Slicing a planar region

(a) A particle is confined by hard walls to |x| < 1 and 0 < y < w, where w = 1/4 + x/4. Enclose the lowest eigenvalue E₀ of −∇².
(b) As in (a), with w = 1/3 + x/3.
(c) As in (a), with w = 1/2 + x/2.

Bounds are rounded outwards (lower ones down, upper ones up), and the constants 5.78 and 49/5 are rounded down. Gaps and percentages come from the rounded numbers as printed.

(a) As
  1/2 − w = 1/4 − x/4 = (1/4)(1 − x) ≥ 0
the region fits in a rectangle, and E₀ ≥ π²(1/4 + 4) = 17π²/4 > 41.9. The region's area is 1/2, so by Faber–Krahn, with the unit disc's level above 5.78, E₀ ≥ 5.78π/(1/2) = 289π/25 > 36.3.

Each vertical slice costs at least π²/w², and π² > 49/5. So for any f(x) > 0, E₀ ≥ inf U with U = 49/(5w²) − f″/f.

f = (1 − x²)e^(3x) has −f″/f = −(−7 + 12x + 9x²)/((1 + x)(x − 1)), and
  (1 − x)(1 + x)²(U − 327/5) = 422/5 − 1086x/5 + 432x²/5 + 372x³/5 = (x − 2/3)²(283/2 + 372x/5) + (441/10)(x − 44/63)² ≥ 0
so E₀ ≥ 327/5 = 65.4.

f = (1 − x)(1 + x)⁶ has −f″/f = −6(7x − 3)/((1 + x)²(x − 1)), and
  (1 − x)(1 + x)²(U − 336/5) = 358/5 − 182x + 336x²/5 + 336x³/5 = (x − 2/3)²(1127/10 + 336x/5) + (441/10)(x − 44/63)² ≥ 0
so E₀ ≥ 336/5 = 67.2.

The state g(x)√(2/w) sin(πy/w) has the energy ∫[g′² + π²g²/w² + (π²/3 + 1/4)g²w′²/w²] and the squared norm ∫g², if g(±1) = 0. For g = 4(1 + x)⁵(1 − x)w = 1 + 5x + 9x² + 5x³ − 5x⁴ − 9x⁵ − 5x⁶ − x⁷,
  ∫g′² = 50 + 316 − 378 − 600 + 670 + 3060/11 + 98/13 = 49152/143
  ∫g²/w² = 32 + 832/3 + 96 − 384 + 160/3 + 832/11 + 32/13 = 65536/429
  ∫g²w′²/w² = 2 + 52/3 + 6 − 24 + 10/3 + 52/11 + 2/13 = 4096/429
  ∫g² = 2 + 86/3 + 242/5 − 330/7 − 110/3 + 22 + 86/13 + 2/15 = 32768/1365
so E₀ ≤ [49152/143 + 1024/429 + π²(65536/429 + 4096/1287)]/(32768/1365) < 78.6.

So 67.2 ≤ E₀ ≤ 78.6, a gap of 15% of E₀ itself. Numerically (uncertified) E₀ ≈ 76.29. On the same scale the lower bounds 41.9, 36.3, 65.4 and 67.2 miss it by 45%, 52%, 14% and 12%, and the upper by 3.0%.

(b) As
  2/3 − w = 1/3 − x/3 = (1/3)(1 − x) ≥ 0
the region fits in a rectangle, and E₀ ≥ π²(1/4 + 9/4) = 5π²/2 > 24.6. The region's area is 2/3, so by Faber–Krahn, with the unit disc's level above 5.78, E₀ ≥ 5.78π/(2/3) = 867π/100 > 27.2.

f = (1 − x²)e^(2x) has −f″/f = −2(−1 + 4x + 2x²)/((1 + x)(x − 1)), and
  (1 − x)(1 + x)²(U − 204/5) = 227/5 − 123x + 264x²/5 + 224x³/5 = (x − 5/8)²(1783/35 + 224x/5) + (405/7)(x − 239/360)² ≥ 0
so E₀ ≥ 204/5 = 40.8.

f = (1 − x)(1 + x)⁴ has −f″/f = −4(5x − 1)/((1 + x)²(x − 1)), and
  (1 − x)(1 + x)²(U − 125/3) = 638/15 − 1648x/15 + 125x²/3 + 125x³/3 = (x − 2/3)²(839/9 + 125x/3) + 4(x − 23/45)² + 38/675 ≥ 0
so E₀ ≥ 125/3 > 41.6.

For g = 3(1 + x)⁴(1 − x)w = 1 + 4x + 5x² − 5x⁴ − 4x⁵ − x⁶,
  ∫g′² = 32 + 200/3 − 224 + 80 + 1280/9 + 72/11 = 10240/99
  ∫g²/w² = 18 + 78 − 252/5 − 36 + 26 + 18/11 = 2048/55
  ∫g²w′²/w² = 2 + 26/3 − 28/5 − 4 + 26/9 + 2/11 = 2048/495
  ∫g² = 2 + 52/3 + 6 − 24 + 10/3 + 52/11 + 2/13 = 4096/429
so E₀ ≤ [10240/99 + 512/495 + π²(2048/55 + 2048/1485)]/(4096/429) < 50.9.

So 41.6 ≤ E₀ ≤ 50.9, a gap of 19% of E₀ itself. Numerically (uncertified) E₀ ≈ 49.15. On the same scale the lower bounds 24.6, 27.2, 40.8 and 41.6 miss it by 50%, 45%, 17% and 15%, and the upper by 3.6%.

(c) As
  1 − w = 1/2 − x/2 = (1/2)(1 − x) ≥ 0
the region fits in a rectangle, and E₀ ≥ π²(1/4 + 1) = 5π²/4 > 12.3. The region's area is 1, so by Faber–Krahn, with the unit disc's level above 5.78, E₀ ≥ 5.78π = 289π/50 > 18.1.

f = (1 − x²)e^(2x) has −f″/f = −2(−1 + 4x + 2x²)/((1 + x)(x − 1)), and
  (1 − x)(1 + x)²(U − 64/3) = 238/15 − 818x/15 + 100x²/3 + 76x³/3 = (x − 1/2)²(1397/30 + 76x/3) + (121/10)(x − 13/22)² ≥ 0
so E₀ ≥ 64/3 > 21.3.

f = (1 − x)(1 + x)⁴ has −f″/f = −4(5x − 1)/((1 + x)²(x − 1)), and
  (1 − x)(1 + x)²(U − 68/3) = 188/15 − 628x/15 + 68x²/3 + 68x³/3 = (x − 1/2)²(997/30 + 68x/3) + (121/10)(x − 13/22)² ≥ 0
so E₀ ≥ 68/3 > 22.6.

For g = 2(1 + x)³(1 − x)w = 1 + 3x + 2x² − 2x³ − 3x⁴ − x⁵,
  ∫g′² = 18 − 40/3 − 36 + 408/7 + 50/9 = 2048/63
  ∫g²/w² = 8 + 32/3 − 16 + 32/7 + 8/9 = 512/63
  ∫g²w′²/w² = 2 + 8/3 − 4 + 8/7 + 2/9 = 128/63
  ∫g² = 2 + 26/3 − 28/5 − 4 + 26/9 + 2/11 = 2048/495
so E₀ ≤ [2048/63 + 32/63 + π²(512/63 + 128/189)]/(2048/495) < 29.0.

So 22.6 ≤ E₀ ≤ 29.0, a gap of 23% of E₀ itself. Numerically (uncertified) E₀ ≈ 27.76. On the same scale the lower bounds 12.3, 18.1, 21.3 and 22.6 miss it by 56%, 35%, 23% and 19%, and the upper by 4.5%.